The order of the low levels of Li₃⁷⁺ (line with spacings R and 2R, R = 0.8 bohr)

Two electrons move in the continuum around fixed nuclei: Li(1), Li(2) and Li(3) lie on a line in that order, with spacings R and 2R, where R = 0.8. In atomic units Ĥ = h₁ + h₂ + 1/r₁₂, with h = −∇²/2 − 3/r_Li(1) − 3/r_Li(2) − 3/r_Li(3). Energies omit the nuclear repulsion, 9/0.8 + 9/1.6 + 9/2.4 = 20.625. The point group is C∞v, of whose rotations about the z axis only multiples of 45° are used to sort the states. Levels are numbered 1¹Σ⁺, 2¹Σ⁺, … in each sector. How much of their order can be proved?

Bounds are rounded outwards (lower ones down, upper ones up). Gaps come from the printed numbers.

The states of h below −2.63 are counted by the eigenvalues above 1 of its Birman–Schwinger kernel. Expanding that in 1518 Sturmians, with a bound on the rest, shows that eigenvalue number 18 is at most 0.973, so there are only 17: 7×σ + 4×π + δ. Gaussian orbitals |i⟩ approximate those, and 5×σ + 3×π + δ more allow for correlation. Bounds on their residuals prove h ≥ Σ eᵢ|i⟩⟨i| − 2.63(1 − P), where P projects on all 30. These are the main ones used below, with their radius about the centre of charge, their mean inverse distance from each kind of centre (which shows where they sit) and their e:

orbital | √⟨r²⟩ | ⟨1/r_Li(1)⟩ | ⟨1/r_Li(2)⟩ | ⟨1/r_Li(3)⟩ | e
1σ | 0.810 | 2.09 | 2.54 | 0.54 | −10.691
2σ | 1.13 | 1.65 | 1.43 | 1.37 | −7.969
3σ | 1.29 | 1.18 | 1.25 | 2.15 | −7.482
1π | 1.19 | 1.00 | 1.14 | 0.54 | −5.207
4σ | 1.4 | 0.76 | 1.11 | 0.84 | −4.557

Without repulsion a configuration has its bare energy, the sum of its e. A state with an electron outside P is only known to lie above −10.691 − 2.63 = −13.321, a ceiling on every bound from these orbitals. Bazley's projection restores part of the repulsion: by Cauchy–Schwarz, 1/r₁₂ is at least the operator that is (Q r₁₂ Q)⁻¹ on a set Q of configurations and 0 elsewhere, so that replacement lowers every level. Here Q holds all 900 products, and the true Ĥ in the same space gives upper bounds (16 s). Each gap is relative to the level's distance below the one-electron ion at −10.688.

level | leading configuration (uncertified) | its bare energy | lower | upper | gap
1¹Σ⁺ | (1σ)² 98% | −10.691 − 10.691 = −21.382 | −19.785 | −19.673 | 1.2%
1³Σ⁺ | 1σ 2σ 78% | −10.691 − 7.969 = −18.660 | −17.920 | −17.911 | 0.12%
2¹Σ⁺ | 1σ 2σ 56% | −10.691 − 7.969 = −18.660 | −17.844 | −17.830 | 0.20%
2³Σ⁺ | 1σ 3σ 78% | −10.691 − 7.482 = −18.173 | −17.307 | −17.282 | 0.38%
3¹Σ⁺ | 1σ 3σ 54% | −10.691 − 7.482 = −18.173 | −16.702 | −16.534 | 2.9%
4¹Σ⁺ | (2σ)² 81% | −7.969 − 7.969 = −15.938 | −15.102 | −15.076 | 0.59%
1³Π | 1σ 1π 98% | −10.691 − 5.207 = −15.898 | −14.997 | −14.977 | 0.47%
3³Σ⁺ | 2σ 3σ over 99% | −7.969 − 7.482 = −15.451 | −14.901 | −14.892 | 0.21%
1¹Π | 1σ 1π 94% | −10.691 − 5.207 = −15.898 | −14.869 | −14.824 | 1.1%
4³Σ⁺ | 1σ 4σ 99% | −10.691 − 4.557 = −15.248 | −14.510 | −14.485 | 0.66%
5¹Σ⁺ | 1σ 4σ 95% | −10.691 − 4.557 = −15.248 | −14.398 | −14.321 | 2.1%

The same calculation puts every other level at −14.164 or above, so exactly 5·1 + 1·2 + 4·3 + 1·6 = 25 states lie lower, counting each level's spin and spatial degeneracy. The proved order is 1¹Σ⁺ < 1³Σ⁺ < 2¹Σ⁺ < 2³Σ⁺ < 3¹Σ⁺ < 4¹Σ⁺ < 1³Π < 3³Σ⁺ < 1¹Π < 4³Σ⁺ < 5¹Σ⁺. Repulsion puts 3³Σ⁺ below 1¹Π, although 2σ 3σ starts 0.447 above 1σ 1π.

Separate Temple–Lehmann bounds with correlated Gaussians narrow 1¹Σ⁺ to [−19.679972, −19.679867], 1³Σ⁺ to [−17.912504, −17.911746] and 1³Π to [−14.98108, −14.97918].

Where one configuration makes up at least half of both a triplet and a singlet of the same symmetry, the best of these enclosures test Hund's rule. The means are those of the pure configuration in each spin:

configuration | levels | ⟨r₁₂⟩ | ⟨1/r₁₂⟩ | singlet − triplet | lower level
1σ 2σ | 1³Σ⁺, 2¹Σ⁺ | 1.37, 1.11 | 0.891, 1.46 | [0.067746, 0.082504] | triplet
1σ 3σ | 2³Σ⁺, 3¹Σ⁺ | 1.61, 1.49 | 0.766, 1.14 | [0.580, 0.773] | triplet
1σ 1π | 1³Π, 1¹Π | 1.23, 1.11 | 0.957, 1.18 | [0.11018, 0.15708] | triplet
1σ 4σ | 4³Σ⁺, 5¹Σ⁺ | 1.51, 1.48 | 0.778, 0.965 | [0.087, 0.189] | triplet